Weighted clusters for the spin-1/2 Heisenberg model on a six-coordinated tetragonal net, J = (1, 1, 1)

Spins 1/2 sit on an infinite six-coordinated tetragonal net. Its 3D cell has four sites (A1 to A4), and A4(0,1,−1) is A4 shifted by (0,1,−1) cells. Each cell's twelve bonds form three symmetry classes:
class 1, J₁ = 1: A1–A3, A1–A4(0,1,−1), A2–A3(0,−1,−1), A2–A4 (making chains)
class 2, J₂ = 1: A1–A2, A1–A2(1,1,0), A3–A4, A3–A4(−1,1,0) (making chains)
class 3, J₃ = 1: A1–A1(0,0,1), A2–A2(0,0,1), A3–A3(0,0,1), A4–A4(0,0,1) (making chains)
H = Σ J Sᵢ·Sⱼ counts each bond once, with ħ = 1. Bound the ground-state energy per site, e.

Bounds are rounded outwards (lower ones down, upper ones up), and a tiny safety margin can shift even round values. Gaps and percentages come from the printed numbers.

Let c₁, c₂, c₃ be the means of ⟨S·S⟩ over each class. Then e = c₁ + c₂ + c₃. Adding angular momenta shows 2c₁ + 2c₂ + 2c₃ ≥ −2 on a six-arm star (A1, A2, A3, A1(0,0,1), A1(0,0,−1), A2(1,1,0), A4(0,1,−1)). Multiplying by 0.5 gives e ≥ −1.0000.

Any state bounds e from above. These repeat a unit along the given cell vectors, perhaps with commuting or disjoint gates on top, so that interval arithmetic can evaluate them on the infinite lattice.
optimized unit | repeated by | e ≤
eight unentangled spins | (1,0,0) (0,1,0) (0,0,2) | −0.75 + 10⁻⁶
eight spins with 24 commuting gates exp(−iθSᶻSᶻ), one a bond, in local axes | (1,0,0) (0,1,0) (0,0,2) | −0.8848
one 16-site cluster | (1,0,0) (0,1,2) (0,1,−2) | −0.8376
one 16-site cluster joined by four 4-site gates | (1,0,0) (0,1,2) (0,1,−2) | −0.8846

For Anderson's cluster bound, spread one cell's total couplings, 4 for c₁, 4 for c₂ and 4 for c₃, over the matching terms in a cluster, to make an operator W. Averaged over its symmetry copies, ⟨W⟩ = 4e in the ground state, so e ≥ λ/4 for its lowest eigenvalue λ. The weights can be tuned, and other terms added with weights that cancel over equivalent places, since neither changes that average. These are six of 48 clusters tried with tuned weights, each the best trade-off of bound and simplicity in its size range, except IV, picked as a weaker contrast:
I, A1 with its six neighbours: A1, A3, A4(0,1,−1), A1(0,0,1), A1(0,0,−1), A2, A2(1,1,0)
II, A1 with its six neighbours and two further sites: A1, A3, A4(0,1,−1), A1(0,0,1), A1(0,0,−1), A2, A2(1,1,0), A1(0,0,2), A1(0,0,−2)
III, A1 with its six neighbours and four further sites: A1, A3, A4(0,1,−1), A1(0,0,1), A1(0,0,−1), A2, A2(1,1,0), A3(0,0,−1), A4(0,1,0), A2(0,0,1), A2(1,1,−1)
IV, a square with eight of its 16 neighbours: A1, A2, A4, A3, A1(0,0,1), A2(0,0,1), A3(0,0,−1), A4(0,0,−1), A1(0,0,−1), A2(0,0,−1), A3(0,0,1), A4(0,0,1)
V, A1 with its six neighbours and six further sites: A1, A3, A4(0,1,−1), A1(0,0,1), A1(0,0,−1), A2, A2(1,1,0), A3(0,0,−1), A4(0,1,0), A4, A3(1,0,−1), A3(0,0,1), A4(0,1,−2)
VI, a square with eight of its 16 neighbours and four further sites: A1, A2, A4, A3, A1(0,0,1), A2(0,0,1), A3(0,0,−1), A4(0,0,−1), A1(0,0,−1), A2(0,0,−1), A3(0,0,1), A4(0,0,1), A1(0,−1,0), A2(0,1,0), A3(0,−1,0), A4(0,1,0)

The table has certified lower bounds on e, with the number of free weights in brackets. The gap is from a row's best bound to the best trial state's energy, relative to that energy's magnitude, 0.8848.
cluster | sites | bonds by class | equal weights | tuned weights | added pair terms | added four-site terms | gap | seconds
I | 7 | 2+2+2 | −1.0001 | none free | −1.0001 (1) | none free | 13% | <0.1
II | 9 | 2+2+4 | −1.1580 | −1.0001 (1) | −1.0001 (4) | none free | 13% | 0.1
III | 11 | 4+4+6 | −1.1761 | −1.0001 (4) | −1.0001 (10) | −1.0001 (28) | 13% | 0.3
IV | 12 | 6+6+8 | −1.1486 | −1.1222 (4) | −1.1210 (6) | −1.1201 (54) | 27% | 1
V | 13 | 8+4+6 | −1.1331 | −0.9991 (6) | −0.9925 (17) | not run | 12% | 2
VI | 16 | 12+6+8 | −1.1371 | −1.0792 (6) | −1.0705 (11) | not run | 21% | 17
On V, tuned weights close 54% of the gap from −1.1331 and added pair terms 2.7%. The 11 sites of III beat the 12 of IV by 0.12.

Number the sites of I from 1 to 7. Equal weights put 2 for c₁ on 1–2, 1–3; 2 for c₂ on 1–6, 1–7; 2 for c₃ on 1–4, 1–5. For total Sᶻ = 1/2, 3/2, 5/2, 7/2, W's lowest levels are −4.0000, −4.0000, −4.0000, 3.0000. Interval Cholesky factorization proves W ≥ −4.0001, so e ≥ −1.0001.

The best lower bound is the table's entry for V with added pair terms, whose certificate isn't printed. So −0.9925 ≤ e ≤ −0.8848, which is 0.1348 to 0.2425 below the unentangled state's −0.75. Quantum Monte Carlo on 1440 sites at temperature 1/40 gives an uncertified −0.9006 ± 0.0002, 85% of the way from the lower bound to the upper.
uncertified mean | optimum of cluster V | best trial state | difference × coefficient in e
c₁ | −0.3274 | −0.2949 | 0.0325
c₂ | −0.3356 | −0.2949 | 0.0407
c₃ | −0.3295 | −0.2949 | 0.0346
The last column adds up to 0.1078, which differs from cluster V's gap of 0.1077 owing to rounding.

Retuning cluster V, without added terms, at other values of J₃ gives these bounds, beside its uncertified means:
J₃ | e ≥ | c₁ | c₂ | c₃
0.25 | −0.7902 | −0.36 | −0.38 | −0.20
0.5 | −0.8491 | −0.35 | −0.36 | −0.26
0.75 | −0.9198 | −0.34 | −0.35 | −0.30
1.25 | −1.0851 | −0.32 | −0.32 | −0.36
1.5 | −1.1766 | −0.31 | −0.31 | −0.38
2 | −1.3718 | −0.28 | −0.28 | −0.40
Used as a trial state at another J₃, the original ground state has energy e + (c₃)(J₃ − 1), which can't be below that row's bound. Since e ≤ −0.8848, J₃ = 2 gives c₃ ≥ (−1.3718 + 0.8848)/1 ≥ −0.487 and J₃ = 0.25 gives c₃ ≤ (−0.7902 + 0.8848)/(−0.75) ≤ −0.126.